The minimal polynomial of a compass model on a square

Each site has a spin ½ with Pauli matrices X, Y, Z, and a string is a product of these. Without writing a matrix, find the lowest eigenvalue E₀ of
  H = −X₁X₂ − Z₁Z₄ − Z₂Z₃ − X₃X₄

In H², only commuting pairs leave cross terms:
  2(−X₁X₂)(−X₃X₄) = 2X₁X₂X₃X₄
  2(−Z₁Z₄)(−Z₂Z₃) = 2Z₁Z₂Z₃Z₄
Multiplying on,
  H² = 4 + 2X₁X₂X₃X₄ + 2Z₁Z₂Z₃Z₄
  H³ = −6X₁X₂ − 6Z₁Z₄ − 6Z₂Z₃ − 6X₃X₄ + 2Y₁X₂X₃Y₄ + 2X₁Y₂Y₃X₄ + 2Y₁Y₂Z₃Z₄ + 2Z₁Z₂Y₃Y₄
  H⁴ = 24 + 16X₁X₂X₃X₄ + 16Z₁Z₂Z₃Z₄ + 8Y₁Y₂Y₃Y₄
  H⁵ = −40X₁X₂ − 40Z₁Z₄ − 40Z₂Z₃ − 40X₃X₄ + 24Y₁X₂X₃Y₄ + 24X₁Y₂Y₃X₄ + 24Y₁Y₂Z₃Z₄ + 24Z₁Z₂Y₃Y₄

Try H⁵ = a + bH + cH² + dH³ + eH⁴. Five of the coefficients require
  Y₁X₂X₃Y₄: 2d = 24
  Y₁Y₂Y₃Y₄: 8e = 0
  X₁X₂: −b − 6d = −40
  X₁X₂X₃X₄: 2c + 16e = 0
  constant: a + 4c + 24e = 0
The only solution is a = 0, b = −32, c = 0, d = 12, e = 0, and it fits every string. No lower degree works, so the eigenvalues are exactly the roots of x⁵ − 12x³ + 32x = x(x − 2)(x + 2)(x² − 8). The lowest root is −2√2 ≈ −2.8284.

Dividing out that root leaves q(x) = x⁴ − 2√2 x³ − 4x² + 8√2 x, with q(E₀) = 64, and the projector on the lowest level is
  q(H)/q(E₀) = (1/8)[1 + (√2/2)X₁X₂ + (√2/2)Z₁Z₄ + (√2/2)Z₂Z₃ + (√2/2)X₃X₄ + X₁X₂X₃X₄ + Z₁Z₂Z₃Z₄ − (√2/2)Y₁X₂X₃Y₄ − (√2/2)X₁Y₂Y₃X₄ − (√2/2)Y₁Y₂Z₃Z₄ − (√2/2)Z₁Z₂Y₃Y₄ + Y₁Y₂Y₃Y₄].
Its trace is 16·(1/8) = 2, the number of ground states, and each coefficient in the bracket is that string's mean over them. As a check, ⟨H⟩ = −√2/2 − √2/2 − √2/2 − √2/2 = −2√2.